A wire with three sharp bends

A hard-walled strip of width 1 has mitred corners. Its centre line comes from infinity, turns 60° left at A, runs 1, turns 60° left at B, runs 1.5, turns 60° left at C, and goes on for ever. Bound the eigenvalues λₙ of −∇² below the continuum's edge π².

Bounds are rounded outwards (lower ones down, upper ones up). Gaps and binding energies come from the printed numbers.

Let the two leads start 1/4 beyond the first and last inner corners. Cut each lead off. A hard wall at the cut raises the levels. A Robin wall with the coefficient κ = √(t − ε), where t is that lead's threshold, can only lower any level that lies below the energy ε. With ε at the edge, finite elements (Lehmann–Goerisch from below, Ritz from above) bracket the count:

lead kept, in widths | Robin levels ≥ | hard levels ≤ | count | time
0 | 9.083, 9.961 | 10.09 | 0 to 1 | 0.4 s
1/2 | 9.244, 9.930 | 9.669, 11.22 | 1 | 0.5 s
3/2 | 9.353, 9.903 | 9.449, 10.37 | 1 | 0.6 s

Putting ε at the level gives the lower bound below, and trial tails that decay at the rate κ give the upper one. Binding is the edge minus the upper bound.

n | κ | lower | upper | binding/edge | gap/binding
1 | 0.6885 | 9.39490 | 9.39528 | 4.81% | 0.080%

So exactly one level lies below the edge. By the same method, a lone bend has its lowest level in [9.7195, 9.7199] at 60°. So by the upper bounds λ₁ binds 3.17 times as strongly as the sharpest bend alone. The table gives the trial probabilities (uncertified).

n | AB | BC | both ends
1 | 28.6% | 34.4% | 37.0%